Keeping one direction of a positive remainder for a quadratic-plus-quartic potential on the line

(a) A particle on the line has H = −d²/dx² + V with V = x⁴/4 + x²/2 (ħ²/2m = 1). E₀ is its lowest energy. Compare V with a solvable potential, then improve that bound by the Cauchy–Schwarz inequality.
(b) As in (a), with V = x⁴/4 + 2x².
(c) As in (a), with V = x⁴/4 + 4x².

Bounds are rounded outwards (lower ones down, upper ones up). Percentages come from the rounded numbers as printed.

(a) The ground state has no node, so work among even states. By symmetry all formulas are written for x > 0.

With the harmonic potential V₀ = 49x²/36, H₀ has levels eₙ = (7/6)(4n + 1). It has φ = e^(−7x²/12) at energy e₀ = 7/6 and a gap Δ = 14/3 above it. The remainder P = V − V₀ + 3/4 is nonnegative,
  V − V₀ + 3/4 = x⁴/4 − 31x²/36 + 3/4 = (1/4)(x² − 31/18)² + 11/1296 ≥ 0
and dropping it gives E₀ ≥ 7/6 − 3/4 = 5/12.

Keep instead P ≥ |Pφ⟩⟨Pφ|/⟨P⟩ and H₀ ≥ e₀ + Δ(1 − |φ⟩⟨φ|). Their sum exceeds e₀ by at least the lower eigenvalue δ of a 2 × 2 matrix on the span of φ and Pφ, with trace Δ + ⟨P²⟩/⟨P⟩ and determinant Δ⟨P⟩. Averaging over the normalized φ², ⟨xⁿ⁺²⟩/⟨xⁿ⟩ = 3(n + 1)/7, so ⟨x²⟩ = 3/7, ⟨x⁴⟩ = 27/49, ⟨x⁶⟩ = 405/343 and ⟨x⁸⟩ = 1215/343. Then
  ⟨P⟩ = ⟨x⁴/4 − 31x²/36 + 3/4⟩ = 27/196 − 31/84 + 3/4 = 305/588
  ⟨P²⟩ = ⟨x⁸/16 − 31x⁶/72 + 1447x⁴/1296 − 31x²/24 + 9/16⟩ = 1215/5488 − 1395/2744 + 1447/2352 − 31/56 + 9/16 = 793/2352
  trace = 14/3 + (793/2352)/(305/588) = 319/60 and determinant = 305/126
so E₀ ≥ 5/12 + δ = 5/12 + 319/120 − √((319/120)² − 305/126) > 0.9195. From above, φ itself gives E₀ ≤ 5/12 + 305/588 = 275/294 < 0.9354.

Take ψ = (1 + x²/4)φ with φ = e^(−3x²/4), so that ψ′/φ = −3x³/8 − x. Averaging over the normalized φ², ⟨xⁿ⁺²⟩/⟨xⁿ⟩ = (n + 1)/3, so ⟨x²⟩ = 1/3, ⟨x⁴⟩ = 1/3, ⟨x⁶⟩ = 5/9 and ⟨x⁸⟩ = 35/27. Then
  norm = ⟨x⁴/16 + x²/2 + 1⟩ = 1/48 + 1/6 + 1 = 19/16
  kinetic = ⟨9x⁶/64 + 3x⁴/4 + x²⟩ = 5/64 + 1/4 + 1/3 = 127/192
  potential = ⟨x⁸/64 + 5x⁶/32 + x⁴/2 + x²/2⟩ = 35/1728 + 25/288 + 1/6 + 1/6 = 761/1728
and E₀ ≤ (127/192 + 761/1728)/(19/16) = 476/513 < 0.9279.

So 0.9195 ≤ E₀ ≤ 0.9279, a gap of 0.91% of the zero-point energy. Numerically (uncertified) E₀ ≈ 0.92626. On the same scale the lower bounds 0.4166 and 0.9195 miss it by 55% and 0.73%, and the upper bounds 0.9354 and 0.9279 by 0.99% and 0.18%. The projection recovers 99% of what dropping P lost.

(b) With the harmonic potential V₀ = 9x²/4, H₀ has levels eₙ = (3/2)(4n + 1). It has φ = e^(−3x²/4) at energy e₀ = 3/2 and a gap Δ = 6 above it. The remainder P = V − V₀ + 1/16 is nonnegative,
  V − V₀ + 1/16 = x⁴/4 − x²/4 + 1/16 = (1/4)(x² − 1/2)² ≥ 0
and dropping it gives E₀ ≥ 3/2 − 1/16 = 23/16.

Averaging over the normalized φ², ⟨xⁿ⁺²⟩/⟨xⁿ⟩ = (n + 1)/3, so ⟨x²⟩ = 1/3, ⟨x⁴⟩ = 1/3, ⟨x⁶⟩ = 5/9 and ⟨x⁸⟩ = 35/27. Then
  ⟨P⟩ = ⟨x⁴/4 − x²/4 + 1/16⟩ = 1/12 − 1/12 + 1/16 = 1/16
  ⟨P²⟩ = ⟨x⁸/16 − x⁶/8 + 3x⁴/32 − x²/32 + 1/256⟩ = 35/432 − 5/72 + 1/32 − 1/96 + 1/256 = 251/6912
  trace = 6 + (251/6912)/(1/16) = 2843/432 and determinant = 3/8
so E₀ ≥ 23/16 + δ = 23/16 + 2843/864 − √((2843/864)² − 3/8) > 1.49498. From above, φ itself gives E₀ ≤ 23/16 + 1/16 = 3/2 = 1.5.

Take ψ = (1 + 3x²/16)φ with φ = e^(−15x²/16), so that ψ′/φ = −45x³/128 − 3x/2. Averaging over the normalized φ², ⟨xⁿ⁺²⟩/⟨xⁿ⟩ = 4(n + 1)/15, so ⟨x²⟩ = 4/15, ⟨x⁴⟩ = 16/75, ⟨x⁶⟩ = 64/225 and ⟨x⁸⟩ = 1792/3375. Then
  norm = ⟨9x⁴/256 + 3x²/8 + 1⟩ = 3/400 + 1/10 + 1 = 443/400
  kinetic = ⟨2025x⁶/16384 + 135x⁴/128 + 9x²/4⟩ = 9/256 + 9/40 + 3/5 = 1101/1280
  potential = ⟨9x⁸/1024 + 21x⁶/128 + x⁴ + 2x²⟩ = 7/1500 + 7/150 + 16/75 + 8/15 = 399/500
and E₀ ≤ (1101/1280 + 399/500)/(443/400) = 53061/35440 < 1.49721.

So 1.49498 ≤ E₀ ≤ 1.49721, a gap of 0.15% of the zero-point energy. Numerically (uncertified) E₀ ≈ 1.496923. On the same scale the lower bounds 1.43750 and 1.49498 miss it by 4.0% and 0.13%, and the upper bounds 1.50000 and 1.49721 by 0.21% and 0.019%. The projection recovers 97% of what dropping P lost.

(c) With the harmonic potential V₀ = 4x², H₀ has levels eₙ = 2(4n + 1). It has φ = e^(−x²) at energy e₀ = 2 and a gap Δ = 8 above it. The remainder P = V − V₀ is nonnegative,
  V − V₀ = x⁴/4 ≥ 0
and dropping it gives E₀ ≥ 2.

Averaging over the normalized φ², ⟨xⁿ⁺²⟩/⟨xⁿ⟩ = (n + 1)/4, so ⟨x⁴⟩ = 3/16 and ⟨x⁸⟩ = 105/256. Then
  ⟨P⟩ = ⟨x⁴/4⟩ = 3/64
  ⟨P²⟩ = ⟨x⁸/16⟩ = 105/4096
  trace = 8 + (105/4096)/(3/64) = 547/64 and determinant = 3/8
so E₀ ≥ 2 + δ = 2 + 547/128 − √((547/128)² − 3/8) > 2.04410. From above, φ itself gives E₀ ≤ 2 + 3/64 = 131/64 < 2.04688.

Take ψ = (1 + x²/4)φ with φ = e^(−5x²/4), so that ψ′/φ = −5x³/8 − 2x. Averaging over the normalized φ², ⟨xⁿ⁺²⟩/⟨xⁿ⟩ = (n + 1)/5, so ⟨x²⟩ = 1/5, ⟨x⁴⟩ = 3/25, ⟨x⁶⟩ = 3/25 and ⟨x⁸⟩ = 21/125. Then
  norm = ⟨x⁴/16 + x²/2 + 1⟩ = 3/400 + 1/10 + 1 = 443/400
  kinetic = ⟨25x⁶/64 + 5x⁴/2 + 4x²⟩ = 3/64 + 3/10 + 4/5 = 367/320
  potential = ⟨x⁸/64 + 3x⁶/8 + 9x⁴/4 + 4x²⟩ = 21/8000 + 9/200 + 27/100 + 4/5 = 8941/8000
and E₀ ≤ (367/320 + 8941/8000)/(443/400) = 4529/2215 < 2.04470.

So 2.04410 ≤ E₀ ≤ 2.04470, a gap of 0.029% of the zero-point energy. Numerically (uncertified) E₀ ≈ 2.044582. On the same scale the lower bounds 2.00000 and 2.04410 miss it by 2.2% and 0.024%, and the upper bounds 2.04688 and 2.04470 by 0.11% and 0.0058%. The projection recovers 99% of what dropping P lost.